Choosing moments to bound the energy of a ring of 5 sites in the attractive Hubbard model

The five sites have one orbital each, and the five bonds are 1–2–3–4–5 and 1–5. The Hamiltonian is H = −t Σ hᵢⱼ + U Σ nᵢ↑nᵢ↓, where hᵢⱼ = Σσ (c†ᵢσ cⱼσ + h.c.) hops along a bond. Here t = −1 and U = −2, so energies are in units of |t|.

E₀ is the lowest energy of this finite lattice model with three electrons. Which of nine families of constraints raise a lower bound on it most cheaply?

Bounds are rounded outwards (lower ones down, upper ones up), and in the table of candidates, shares between 1.5% and 2% are rounded down. Unless stated otherwise, gaps and percentages come from the printed numbers.

The one-electron levels are −1.618 (twice), 0.618 (twice) and 2, so three free electrons leave an open shell, with three in the two orbitals at −1.618, at a total of −4.85. With the interaction, the best determinant found gives E₀ ≤ −5.6926, and a numerical eigenvector of spin 1/2 over 50 determinants gives E₀ ≤ −5.8792. Their difference, 0.1866, serves as the correlation energy.

A ground state chosen with total Sᶻ = ½ makes the matrix ⟨A†B⟩ positive semidefinite for A, B in any list of operators, and has ⟨A†(Σnᵢ − 3)⟩ = ⟨A†(Sᶻ − ½)⟩ = 0, so the least ⟨H⟩ under these conditions is a lower bound. The first list has 1, cᵢσ, nᵢ, nᵢ↑nᵢ↓, cᵢ↑cᵢ↓, the spins Sᵢ and their adjoints. Operators that lead to an impossible sector are set to annihilate the state. Averaging over the 10 permutations of the sites that preserve H leaves 23 unknown moments, and the bound is −6.8542, which up to rounding is the free value plus U for one pair.

At site 1 the equations of motion are
  [c₁↑, H] = c₂↑ + c₅↑ − 2n₁↓c₁↑,
  [n₁↓c₁↑, H] = −2n₁↓c₁↑ + (n₁↓c₂↑ − S⁻₁c₂↓ + c†₂↓c₁↑c₁↓) + (n₁↓c₅↑ − S⁻₁c₅↓ + c†₅↓c₁↑c₁↓).
They suggest some of these nine candidates, each taken together with adjoints, spin-rotated images and i ↔ j:
- Hubbard operators: nᵢ↓cᵢ↑ on the 5 sites
- bond hops: c†ᵢσ cⱼσ′ on the 5 bonds
- bond pairs: cᵢσ cⱼσ′ on the 5 bonds
- charge-dressed electrons: nᵢcⱼ↑ on the 5 bonds
- pair-dressed holes: c†ⱼ↓cᵢ↑cᵢ↓ on the 5 bonds
- spin-3/2 operators: S⁺ᵢcⱼ↓ on the 5 bonds
- assisted hops: Σσ (nᵢ,−σ − ½)c†ᵢσ cⱼσ on the 5 bonds
- distant charge dressings: nᵢcₖ↑ on the 5 pairs i, k two bonds apart
- three-site density matrices: ρ ⪰ 0 on the 5 connected triples

Each round tries every candidate left. The table gives the share of the remaining gap that it closes, and in brackets the moments that it adds. Of those that close at least 2% and a third of the round's largest share, the best per added moment is kept. A row ends when its family is kept. We stop after six rounds. Figures for sets whose bounds aren't printed use unrounded values.

candidate | round 1 | round 2 | round 3 | round 4 | round 5 | round 6
Hubbard operators | 72% (8)
bond hops | 73% (32) | 31% (30) | 41% (26) | 8% (25) | 2% (19) | 1.9% (12)
bond pairs | 0% (15) | 0% (13) | 1.6% (11) | 1% (9) | 0.4% (9) | 5% (6)
charge-dressed electrons | 0% (22) | 41% (24)
pair-dressed holes | 0% (19) | 27% (23) | 58% (30)
spin-3/2 operators | 0% (34) | 21% (36) | 25% (45) | 39% (54) | 19% (60) | 29% (38)
assisted hops | 28% (27) | 0% (22) | 0.3% (20) | 0% (18) | 0% (17) | 0% (8)
distant charge dressings | 0% (22) | 0% (24) | 30% (18) | 38% (23)
three-site density matrices | 89% (104) | 81% (96) | 74% (82) | 62% (70) | 70% (67)

round | added | moments | largest block | seconds for the kept set | E₀ ≥ | gap/correlation energy
1 | Hubbard operators | 31 | 8 | 0.04 | −6.1488 | 144%
2 | charge-dressed electrons | 55 | 11 | 0.07 | −6.0394 | 86%
3 | pair-dressed holes | 85 | 16 | 0.09 | −5.9459 | 36%
4 | distant charge dressings | 108 | 18 | 0.1 | −5.9208 | 22%
5 | three-site density matrices | 175 | 18 | 0.2 | −5.8917 | 6.7%
6 | spin-3/2 operators | 213 | 23 | 0.3 | −5.8881 | 4.8%

The charge-dressed electrons work together with the Hubbard operators: they raise the bound by under 0.001 in round 1, but by 0.1094 in round 2. Once the Hubbard operators are in, the gain from bond hops falls from 0.708 to 0.082. Leaving one family out of the final set multiplies its gap by 2.4 (Hubbard operators), 2.8 (charge-dressed electrons), 2.7 (pair-dressed holes), 2.2 (distant charge dressings), 3.8 (three-site density matrices) and 1.40 (spin-3/2 operators).

Here are some uncertified moments of the optima found, beside the symmetry-averaged trial state's. Spin correlations are left out where the energy needn't fix them yet.

moment | round 1 | round 2 | round 6 | trial state
⟨n₁↑n₁↓⟩ | 0.160 | 0.142 | 0.126 | 0.124
⟨h₁₂⟩ | −0.910 | −0.925 | −0.925 | −0.927
⟨S₁·S₂⟩ | – | – | −0.057 | −0.056

With the multipliers checked in interval arithmetic, the families kept give −5.8881 ≤ E₀ ≤ −5.8792. For other values of U, here is the bracket with the first list and Hubbard operators, and the share of it that one more family closes.

U | −8 | 1 | 2 | 4 | 8 | 16
E₀ ≤ | −10.749 | −4.506 | −4.249 | −3.921 | −3.618 | −3.410
E₀ ≥ | −11.549 | −4.565 | −4.409 | −4.252 | −4.130 | −4.052
bond hops | 24% | 29% | 25% | 22% | 20% | 23%
bond pairs | 0% | 0% | 0% | 0% | 0% | 0%
charge-dressed electrons | 50% | 10% | 10% | 15% | 20% | 23%
pair-dressed holes | 26% | 21% | 15% | 8% | 3% | 1%
spin-3/2 operators | 25% | 12% | 14% | 13% | 9% | 5%
assisted hops | 19% | 0% | 0% | 14% | 38% | 57%
distant charge dressings | 1% | 5% | 3% | 2% | 1% | 1%
three-site density matrices | 90% | 69% | 70% | 77% | 81% | 82%